Barta's bound for the Heisenberg model on a 19-site fragment of the simple cubic lattice

For 19 spins 1/2, H = Σ Sᵢ·Sⱼ over 30 bonds: 1–3, 1–6, 2–5, 2–8, 3–4, 3–9, 4–5, 4–10, 5–11, 6–7, 6–9, 7–8, 7–10, 8–11, 9–10, 9–12, 9–15, 10–11, 10–13, 10–16, 11–14, 11–17, 12–13, 12–18, 13–14, 14–19, 15–16, 15–18, 16–17, 17–19. Bound the lowest energy E with total Sᶻ = 1/2, and the step from E to the lowest energy with Sᶻ = 3/2.

Bounds are rounded outwards (lower ones down, upper ones up) unless marked “about”. Errors and the step's range come from the printed bounds.

Rotating the sublattice {3,5,6,8,10,12,14,15,17} by π about z (Marshall) makes every exchange element −1/2, so E ≥ min Hψ/ψ for any ψ > 0 on the 92,378 configurations with 9 spins down. By Lieb–Mattis the ground state has spin (10 − 9)/2 = 1/2, so E is its energy. If a counts antiparallel bonds, ψ = 1 has Hψ/ψ = 7.5 − a. As a is at most 30 and averages 30×2×9×10/(19×18) = 300/19, −22.5 ≤ E ≤ −8.289.

Take ψ = tᵃ with t = 1.23. Exchanging an antiparallel bond's spins adds −½t^(the change in a) to the diagonal energy. The worst configuration at 12 of the 23 values of a:
a | configurations | down spins of the worst | Hψ/ψ
30 | 1 | {3,5,6,8,10,12,14,15,17} | −7.5 − ½(8t⁻³ + 8t⁻⁴ + 8t⁻⁶ + 4t⁻⁷ + 2t⁻⁹) ≥ −13.178
27 | 12 | {2,3,5,6,10,12,14,15,17} | −6 − ½(t³ + 3t⁻² + 6t⁻³ + 7t⁻⁴ + t⁻⁵ + 4t⁻⁶ + 4t⁻⁷ + t⁻⁹) ≥ −12.366
25 | 74 | {1,5,8,9,10,12,14,15,17} | −5 − ½(2t² + 4t⁻¹ + 4t⁻² + 6t⁻³ + 2t⁻⁴ + 2t⁻⁵ + 4t⁻⁶ + t⁻⁷) ≥ −12.561
23 | 384 | {1,2,4,7,9,10,14,17,18} | −4 − ½(3t + 2 + 4t⁻¹ + 8t⁻² + 4t⁻³ + 2t⁻⁴) ≥ −12.627
21 | 1808 | {3,5,6,8,9,12,14,15,17} | −3 − ½(t⁹ + 4 + 4t⁻¹ + 4t⁻² + 4t⁻³ + 4t⁻⁴) ≥ −13.119
19 | 6296 | {1,2,4,7,10,11,14,16,18} | −2 − ½(t⁷ + t³ + 2t + 6 + 3t⁻¹ + 4t⁻² + 2t⁻³) ≥ −12.369
17 | 12,302 | {3,5,6,8,9,11,12,14,15} | −1 − ½(t⁷ + t⁵ + t⁴ + t² + t + 6 + 6t⁻¹) ≥ −12.493
15 | 14,420 | {1,3,5,8,11,12,14,17,18} | −½(t⁹ + 2t³ + 4t² + 4 + 4t⁻¹) ≥ −11.735
13 | 8214 | {2,3,4,9,10,13,14,15,16} | 1 − ½(2t⁵ + 2t⁴ + 2t³ + 4t² + 2t + t⁻¹) ≥ −10.628
11 | 2456 | {2,3,4,9,10,12,13,15,16} | 2 − ½(t⁷ + t⁶ + t⁵ + 2t⁴ + t³ + t² + 3t + t⁻¹) ≥ −9.496
9 | 334 | {2…6,9,12,15,18} | 3 − ½(t⁷ + t⁶ + t⁵ + 2t⁴ + t³ + t² + t + t⁻¹) ≥ −7.266
7 | 32 | {1,3,4,6,7,9,10,12,13} | 4 − ½(t⁷ + t⁶ + t⁵ + 3t⁴ + t³) ≥ −5.633
The other values of a give at least −13.012, so E ≥ −13.178. Raising t worsens the row a = 21, and lowering it a = 30. Numerically, those values of a hold 11% and 8.8% of the true state's weight.

For comparison, H is the sum of the stars of 3 and 6 bonds around {3,5,6,8,10,12,14,15,17}, with the minima −(3 + 2)/4 and −(6 + 2)/4, so E ≥ −8×1.25 − 2 = −12.

The eigenvector certifies −10.96494 ≤ E ≤ −10.96493. Barta's and Rayleigh's bounds, each optimized, with parameters counted after symmetry and errors relative to that upper end:
  tᵃ (1 parameter, 0.2 s): −13.144 (20%) and −10.448 (4.7%)
  a factor per bond and site (9 parameters, 0.6 s): −11.966 (9.1%) and −10.693 (2.5%)
  + pairs at distance 2 (19 parameters, 0.7 s): −11.726 (6.9%) and −10.824 (1.3%)
  + all pairs (28 parameters, 0.9 s): −11.529 (5.1%) and −10.867 (0.89%)
Rayleigh's best t is about 1.353, and at its unrounded value Barta's bound is about −17.2.

With 8 spins down, such functions give [−11.059, −10.327]. So by them alone the step lies between −11.059 + 10.867 = −0.192 and −10.327 + 11.529 = 1.202, which doesn't even show its sign. That sector's eigenvector certifies [−10.38244, −10.38243], and the two eigenvectors narrow the difference to [0.58249, 0.58251].